A particle in a wavy disc with the harmonics 1 and 4

A hard wall follows (1.25ρ cos t, ρ sin t), with ρ = 1 + 0.3 cos t + 0.05 cos 4t. Bound the lowest eigenvalue λ of the continuum −∇² inside.

Bounds, including those on the sums u and v, are rounded outwards (lower ones down, upper ones up). Percentages come from the printed bounds.

The area is 1.3078125π, so Faber–Krahn gives λ ≥ 4.422. In polar coordinates, these two sums solve −∇²ψ = k²ψ exactly, for k = 2.11 and 2.15:

u = J₀(2.11r) + 0.7 J₁(2.11r) cos θ + 0.34 J₂(2.11r) cos 2θ + 0.03 J₃(2.11r) cos 3θ + 1.3 J₄(2.11r) cos 4θ − 1.8 J₅(2.11r) cos 5θ + 1.6 J₆(2.11r) cos 6θ
v = J₀(2.15r) + 0.75 J₁(2.15r) cos θ + 0.35 J₂(2.15r) cos 2θ + 0.03 J₃(2.15r) cos 3θ + 1.2 J₄(2.15r) cos 4θ − 1.5 J₅(2.15r) cos 5θ + 0.96 J₆(2.15r) cos 6θ

Along the part of the wall that symmetry doesn't repeat, with each term rounded to four decimals and left out if that gives zero:

t | r, θ | u on the wall | v on the wall
0° | 1.688, 0.0° | −0.3877 + 0.0784 + 0.1532 + 0.0118 + 0.2778 − 0.1548 + 0.0444 = 0.0231 | −0.3943 + 0.0628 + 0.1542 + 0.0121 + 0.2690 − 0.1386 + 0.0293 = −0.0055
15° | 1.624, 12.1° | −0.3688 + 0.1153 + 0.1449 + 0.0091 + 0.1667 − 0.0656 + 0.0109 = 0.0125 | −0.3788 + 0.1036 + 0.1468 + 0.0093 + 0.1617 − 0.0588 + 0.0072 = −0.0090
30° | 1.472, 24.8° | −0.2941 + 0.1895 + 0.1072 + 0.0026 − 0.0303 + 0.0501 − 0.0188 = 0.0062 | −0.3110 + 0.1873 + 0.1100 + 0.0027 − 0.0296 + 0.0451 − 0.0124 = −0.0079
45° | 1.315, 38.7° | −0.1749 + 0.2283 + 0.0355 − 0.0035 − 0.1219 + 0.0541 − 0.0074 = 0.0102 | −0.1965 + 0.2344 + 0.0368 − 0.0037 − 0.1194 + 0.0489 − 0.0049 = −0.0044
60° | 1.202, 54.2° | −0.0657 + 0.2000 − 0.0483 − 0.0064 − 0.0805 − 0.0006 + 0.0060 = 0.0045 | −0.0889 + 0.2087 − 0.0504 − 0.0066 − 0.0791 − 0.0005 + 0.0040 = −0.0128
75° | 1.123, 71.5° | 0.0182 + 0.1170 − 0.1156 − 0.0048 + 0.0220 − 0.0276 + 0.0018 = 0.0110 | −0.0052 + 0.1231 − 0.1211 − 0.0050 + 0.0216 − 0.0250 + 0.0012 = −0.0104
90° | 1.050, 90.0° | 0.1018 − 0.1354 + 0.0635 − 0.0034 = 0.0265 | 0.0786 − 0.1421 + 0.0625 − 0.0023 = −0.0033
105° | 0.965, 108.5° | 0.2030 − 0.1276 − 0.0979 + 0.0033 + 0.0129 + 0.0138 + 0.0008 = 0.0083 | 0.1809 − 0.1360 − 0.1032 + 0.0035 + 0.0128 + 0.0125 + 0.0005 = −0.0290
120° | 0.881, 125.8° | 0.3056 − 0.2383 − 0.0343 + 0.0031 − 0.0272 + 0.0001 + 0.0010 = 0.0100 | 0.2851 − 0.2551 − 0.0362 + 0.0032 − 0.0269 + 0.0001 + 0.0007 = −0.0291
135° | 0.835, 141.3° | 0.3619 − 0.3174 + 0.0222 + 0.0012 − 0.0252 − 0.0068 − 0.0006 = 0.0353 | 0.3425 − 0.3405 + 0.0234 + 0.0013 − 0.0249 − 0.0062 − 0.0004 = −0.0048
150° | 0.853, 155.2° | 0.3403 − 0.3695 + 0.0675 − 0.0008 − 0.0048 − 0.0043 − 0.0009 = 0.0275 | 0.3205 − 0.3962 + 0.0713 − 0.0008 − 0.0047 − 0.0039 − 0.0006 = −0.0144
165° | 0.908, 167.9° | 0.2727 − 0.3975 + 0.1034 − 0.0028 + 0.0251 + 0.0051 + 0.0004 = 0.0064 | 0.2517 − 0.4249 + 0.1092 − 0.0029 + 0.0248 + 0.0046 + 0.0003 = −0.0372
180° | 0.938, 180.0° | 0.2365 − 0.4046 + 0.1183 − 0.0038 + 0.0425 + 0.0120 + 0.0018 = 0.0027 | 0.2149 − 0.4318 + 0.1247 − 0.0039 + 0.0419 + 0.0109 + 0.0012 = −0.0421

A fine grid with a bound on the second derivative proves u ≥ 0.0026 and v ≤ −0.0019 on the whole wall. As v(0) = 1, a nodal domain of v lies inside, so λ ≤ 2.15² = 4.6225. If u were negative somewhere inside, that nodal domain would have the level 2.11², and so by Faber–Krahn an area of at least 1.298π. For r ≤ 0.15, |Jₘ(x)| ≤ (x/2)ᵐ/m! gives u ≥ J₀(0.3165) − 0.116 > 0. The remaining area 1.2853125π is too small. So u is positive, and by Barta λ ≥ 2.11² = 4.4521. Linear programs for the coefficients, which must leave a margin for the gaps in the grid, give:

highest order | lower | upper | gap/upper | time
0 | 2.03 | none found | – | 0.1 s
1 | 3.12 | 5.33 | 41% | 0.3 s
2 | 3.96 | 5.05 | 22% | 0.4 s
4 | 4.39 | 4.66 | 5.8% | 0.5 s
7 | 4.509 | 4.569 | 1.3% | 0.8 s
11 | 4.525 | 4.552 | 0.59% | 1.0 s
17 | 4.530 | 4.547 | 0.37% | 1.4 s

The best lower bound, 4.530, beats Faber–Krahn by 2.4%.